4 spin-polarized fermions with linear attraction and Coulomb repulsion in 3D

In the 3D continuum (ħ = 1), 4 spin-polarized fermions have H = Σ pᵢ²/2 + Σ (1/rᵢⱼ + rᵢⱼ), with 6 pairs. Bound the lowest energy E at zero total momentum.

Final and intermediate bounds are rounded outwards (lower ones down, upper ones up), with their coefficients rounded in the safe direction. Gaps come from the printed numbers.

1. Hall and Post's identity. At zero total momentum Σ pᵢ² = Σ (pᵢ − pⱼ)²/4, so H is 1/2 of a sum over pairs of h = −∇² + 2/r + 2r. All 6 pairs are odd in r.

2. A Coulomb envelope. Positive powers of r are convex in 1/r, so they lie above their tangents, and −∇² − g/r ≥ −g²/(2ℓ + 2)² at angular momentum ℓ.
Touching at r = 1.8, h ≥ −∇² + 7.2 − 4.48/r ≥ 7.2 − 4.48²/16 = 5.9456 for odd pairs.
So E ≥ 3·5.9456 ≥ 17.836.

3. Local energies. If φu > 0 and Q = r(h − ε)(φu)/φ ≥ 0, then h ≥ ε at that angular momentum, by Barta's inequality. The polynomial u is the series solution of Q = 0, cut off and rounded down.
Odd pairs are lowest at ℓ = 1.
ε = 6.1, φ = r·exp(−1.5r): Q = −ru″ − (4 − 3r)u′ + (8 − 8.35r + 2r²)u.
Then u = 1 + 2r gives Q ≥ 13.6r − 14.7r² + 4r³ ≥ 0, as 14.7² ≤ 4·13.6·4.
ε = 6.26, φ = r·exp(−1.9r): Q = −ru″ − (4 − 3.8r)u′ + (9.6 − 9.87r + 2r²)u.
Then u = 1 + 2.4r + 2.229r² gives Q ≥ 16.650r² − 17.201r³ + 4.458r⁴ ≥ 0, as 17.201² ≤ 4·16.650·4.458.
ε = 6.42, φ = r·exp(−2.5r): Q = −ru″ − (4 − 5r)u′ + (12 − 12.67r + 2r²)u.
Then u = 1 + 3r + 3.833r² + 2.684r³ + 1.067r⁴ gives Q ≥ 0.004r² + 0.02789r³ + 7.8037r⁴ − 8.1509r⁵ + 2.134r⁶ ≥ 0, as 8.1509² ≤ 4·7.8037·2.134.
ε = 6.49, φ = r·exp(−3.1r): Q = −ru″ − (4 − 6.2r)u′ + (14.4 − 16.1r + 2r²)u.
Then u = 1 + 3.6r + 5.806r² + 5.535r³ + 3.442r⁴ + 1.435r⁵ + 0.3852r⁶ gives Q ≥ 0.0108r² + 0.0024r³ + 0.0249r⁴ + 0.002r⁵ + 3.6568r⁶ − 3.3318r⁷ + 0.7704r⁸ ≥ 0, as 3.3318² ≤ 4·3.6568·0.7704.
The first polynomial gives E ≥ 3·6.1 = 18.3, and the last E ≥ 3·6.49 = 19.47.

4. A trial state. Fill the unit oscillator's orbitals, labelled by Cartesian quanta: (0,0,0) (1,0,0) (0,1,0) (0,0,1) for all spins parallel. The pair distribution follows from the form factors ⟨a|e^(ik·r)|b⟩, quoted without e^(−x/2), where x = k²/2. Each mode contributes the Laguerre polynomial Lₙ(y) on the diagonal, and the squared modulus (m!/n!)y^(n−m)[Lₘ^(n−m)(y)]² between m < n quanta, with y half the square of that component of k. The squared form factors between different orbitals average to x/3 for (0,0,0)(1,0,0), (0,0,0)(0,1,0), (0,0,0)(0,0,1); x²/15 for (1,0,0)(0,1,0), (1,0,0)(0,0,1), (0,1,0)(0,0,1).
Averaged over directions, the square of the diagonal form factors' sum is 16 − 8x + x².
Exchange removes the sum of all squared moduli, 4 + x².
Halving the rest, Σ⟨e^(ik·rᵢⱼ)⟩ = (6 − 4x)e^(−x). By Fourier transformation, xʲe^(−x) adds to ⟨rˢ⟩ the Gaussian's value times (−s/2)(1 − s/2)…(j − 1 − s/2).
In Σ⟨1/rᵢⱼ⟩ the powers of x count as 1, 1/2 times √(2/π), which gives (6 − 2)·√(2/π) ≤ 3.1916.
In Σ⟨rᵢⱼ⟩ the powers of x count as 1, −1/2 times 2√(2/π), which gives (6 + 2)·2√(2/π) ≤ 12.767.
No particle can lose a quantum, so the centre of mass is in its ground state, and the relative motion has the oscillator energy 3 + 9/2 = 15/2, half of it kinetic.

5. The upper bound. Stretching that state by t gives ⟨H⟩ ≤ 15/(4t²) + 3.1916/t + 12.767t. At t = 0.94, E ≤ 19.641.

Result: 19.47 ≤ E ≤ 19.641. Relative to the trial state's kinetic energy, (15/4)/0.94² ≈ 4.24, the gaps are 42.6% (Coulomb envelope), 31.6% (first polynomial) and 4.0% (last polynomial). The pair's numerical solution, which guided each ε, would give 19.634 (uncertified).

Second case. 4 spin-polarized fermions have H = Σ pᵢ²/2 + Σ (2/rᵢⱼ + rᵢⱼ), with 6 pairs.

1. Hall and Post's identity. At zero total momentum Σ pᵢ² = Σ (pᵢ − pⱼ)²/4, so H is 1/2 of a sum over pairs of h = −∇² + 4/r + 2r. All 6 pairs are odd in r.

2. A Coulomb envelope.
Touching at r = 2, h ≥ −∇² + 8 − 4/r ≥ 8 − 4²/16 = 7 for odd pairs.
So E ≥ 3·7 = 21.

3. Local energies.
Odd pairs are lowest at ℓ = 1.
ε = 7.1, φ = r·exp(−1.2r): Q = −ru″ − (4 − 2.4r)u′ + (8.8 − 8.54r + 2r²)u.
Then u = 1 + 2.2r gives Q ≥ 16.1r − 16.8r² + 4.4r³ ≥ 0, as 16.8² ≤ 4·16.1·4.4.
ε = 7.35, φ = r·exp(−2r): Q = −ru″ − (4 − 4r)u′ + (12 − 11.35r + 2r²)u.
Then u = 1 + 3r + 3.66r² + 2.28r³ gives Q ≥ 0.05r + 0.11r² + 19.17r³ − 18.56r⁴ + 4.56r⁵ ≥ 0, as 18.56² ≤ 4·19.17·4.56.
ε = 7.53, φ = r·exp(−3r): Q = −ru″ − (4 − 6r)u′ + (16 − 16.53r + 2r²)u.
Then u = 1 + 4r + 7.14r² + 7.54r³ + 5.22r⁴ + 2.46r⁵ + 0.776r⁶ gives Q ≥ 0.07r + 0.08r² + 0.1758r³ + 0.0438r⁴ + 0.0494r⁵ + 10.12r⁶ − 7.908r⁷ + 1.552r⁸ ≥ 0, as 7.908² ≤ 4·10.12·1.552.
The first polynomial gives E ≥ 3·7.1 = 21.3, and the last E ≥ 3·7.53 = 22.59.

4. A trial state. As in the last case.

5. The upper bound. Stretching that state by t gives ⟨H⟩ ≤ 15/(4t²) + 6.3832/t + 12.767t. At t = 1.03, E ≤ 22.883.

Result: 22.59 ≤ E ≤ 22.883. Relative to the trial state's kinetic energy, (15/4)/1.03² ≈ 3.53, the gaps are 53.3% (Coulomb envelope), 44.8% (first polynomial) and 8.3% (last polynomial). The pair's numerical solution would give 22.847 (uncertified).

Third case. 4 spin-polarized fermions have H = Σ pᵢ²/2 + Σ (4/rᵢⱼ + rᵢⱼ), with 6 pairs.

1. Hall and Post's identity. At zero total momentum Σ pᵢ² = Σ (pᵢ − pⱼ)²/4, so H is 1/2 of a sum over pairs of h = −∇² + 8/r + 2r. All 6 pairs are odd in r.

2. A Coulomb envelope.
Touching at r = 2.38, h ≥ −∇² + 9.52 − 3.3288/r ≥ 9.52 − 3.3288²/16 ≥ 8.8274 for odd pairs.
So E ≥ 3·8.8274 ≥ 26.482.

3. Local energies.
Odd pairs are lowest at ℓ = 1.
ε = 8.9, φ = r·exp(−r): Q = −ru″ − (4 − 2r)u′ + (12 − 9.9r + 2r²)u.
Then u = 1 + 3r gives Q ≥ 32.1r − 27.7r² + 6r³ ≥ 0, as 27.7² ≤ 4·32.1·6.
ε = 9.17, φ = r·exp(−1.8r): Q = −ru″ − (4 − 3.6r)u′ + (15.2 − 12.41r + 2r²)u.
Then u = 1 + 3.8r + 5.903r² + 4.837r³ gives Q ≥ 0.0032r² + 60.105r³ − 48.222r⁴ + 9.674r⁵ ≥ 0, as 48.222² ≤ 4·60.105·9.674.
ε = 9.34, φ = r·exp(−2.6r): Q = −ru″ − (4 − 5.2r)u′ + (18.4 − 16.1r + 2r²)u.
Then u = 1 + 4.6r + 9.246r² + 10.79r³ + 8.114r⁴ + 4.071r⁵ + 1.327r⁶ gives Q ≥ 0.0048r² + 0.0074r³ + 0.0018r⁴ + 0.039r⁵ + 16.504r⁶ − 13.223r⁷ + 2.654r⁸ ≥ 0, as 13.223² ≤ 4·16.504·2.654.
The first polynomial gives E ≥ 3·8.9 = 26.7, and the last E ≥ 3·9.34 = 28.02.

4. A trial state. As in the last case.

5. The upper bound. Stretching that state by t gives ⟨H⟩ ≤ 15/(4t²) + 12.767/t + 12.767t. At t = 1.22, E ≤ 28.560.

Result: 28.02 ≤ E ≤ 28.560. Relative to the trial state's kinetic energy, (15/4)/1.22² ≈ 2.52, the gaps are 82.5% (Coulomb envelope), 73.8% (first polynomial) and 21.4% (last polynomial). The pair's numerical solution would give 28.373 (uncertified).